8 repelling beads joined by 10 springs into two beads bridged by strands of 1, 2, 3 and 4 springs

Classical beads a to h move in three dimensions. Each of the springs ab, ac, bc, be, bh, cd, cf, de, fg, gh has the energy r²/2, and each of the 28 pairs of beads adds 1/r, r being their distance. Springs can cross. Enclose the lowest energy E₀.

Bounds are rounded outwards (lower ones down, upper ones up), the best c down, and energies in other dimensions up. Gaps come from the printed bounds.

For any w > 0, 1/r ≥ m(w) − wr²/2 with m = (3/2)w^(1/3), and equality at w = 1/r³. Giving each pair a weight w leaves Σ m(w) plus a quadratic form in the positions, with the matrix Ω = L − L(w), where L is the springs' graph Laplacian and L(w) that of the weights. So Ω ⪰ 0 proves E₀ ≥ Σ m(w).

Equal weights. The degrees are 2, 4, 4, 2, 2, 2, 2, 2, and det(λ − L) = λ(λ³ − 10λ² + 29λ − 25)(λ⁴ − 10λ³ + 33λ² − 41λ + 16). Its lowest nonzero root, 0.7369, must cover the eigenvalue 8w of L(w), so w = 0.09211 (rounded down) and E₀ ≥ 18.96.

Paths. There are 10, 13, 5 pairs at graph distances D = 1, 2, 3. Try w = c/D³. By Cauchy–Schwarz a pair's r² is at most D times the sum of r² along a shortest path, so it loads each spring there by c/D², shared equally among such paths. The loads, divided by c, are
bh cf: 1 + 4/4 + (5/2)/9 = 2.2778
be cd: 1 + 3/4 + 2/9 = 1.9722
bc: 1 + 3/4 + 1/9 = 1.8611
fg gh: 1 + 2/4 + (3/2)/9 = 1.6667
ab ac: 1 + 2/4 + (1/2)/9 = 1.5556
de: 1 + 1/4 + 1/9 = 1.3611
Loads up to 1 keep Ω ⪰ 0, so c ≈ 0.4390. The unrounded c gives m ≈ 1.1400, 0.5700, 0.3800 and E₀ ≥ 20.71. Testing Ω directly allows c = 0.5592, for 22.45.

Free weights. E is convex in the Gram matrix of the beads, so its minimum in 7 dimensions is easy to find, and its unrounded distances give the best w, here rounded down.
pairs | D | r | w | m
ab ac | 1 | 1.166 | 0.631 | 1.28657
bc | 1 | 1.169 | 0.626 | 1.28317
be cd | 1 | 1.332 | 0.422 | 1.12511
bh cf | 1 | 1.423 | 0.347 | 1.05407
de | 1 | 1.130 | 0.692 | 1.32676
fg gh | 1 | 1.212 | 0.561 | 1.23712
ad ae | 2 | 1.974 | 0.13 | 0.75987
af ah | 2 | 2.213 | 0.0922 | 0.67764
bd ce | 2 | 1.760 | 0.183 | 0.85161
bf ch | 2 | 2.048 | 0.116 | 0.73155
bg cg | 2 | 2.237 | 0.0892 | 0.67021
df eh | 2 | 2.571 | 0.0588 | 0.58329
fh | 2 | 1.857 | 0.156 | 0.80748
ag | 3 | 2.724 | 0.0494 | 0.55039
dg eg | 3 | 3.337 | 0.0269 | 0.44944
dh ef | 3 | 2.951 | 0.0389 | 0.50825
Ω has the diagonal 0.244, 1.586, 1.586, 0.448, 0.448, 0.63, 0.596, 0.63, and exact elimination finds only the positive pivots 0.244, 1.03, 0.184, 0.231, 0.004, 0.005, 0.005. So E₀ ≥ 23.8372. Weights of 14 digits (<0.01 s) give 23.846872, and with the best of 150 descents in 3D,
23.846872 ≤ E₀ ≤ 23.846873.

Relative to the upper bound, the gap is 20% with equal weights, 13% with paths, 5.9% with the best c and under 0.0001% with free weights. The relaxed optimum spans 3 dimensions (numerically), with Σx² = 10.2, 3.05, 1.94 along its principal axes. The best energies found in 1D (28.4804) and in 2D (24.4917) obey the same bound.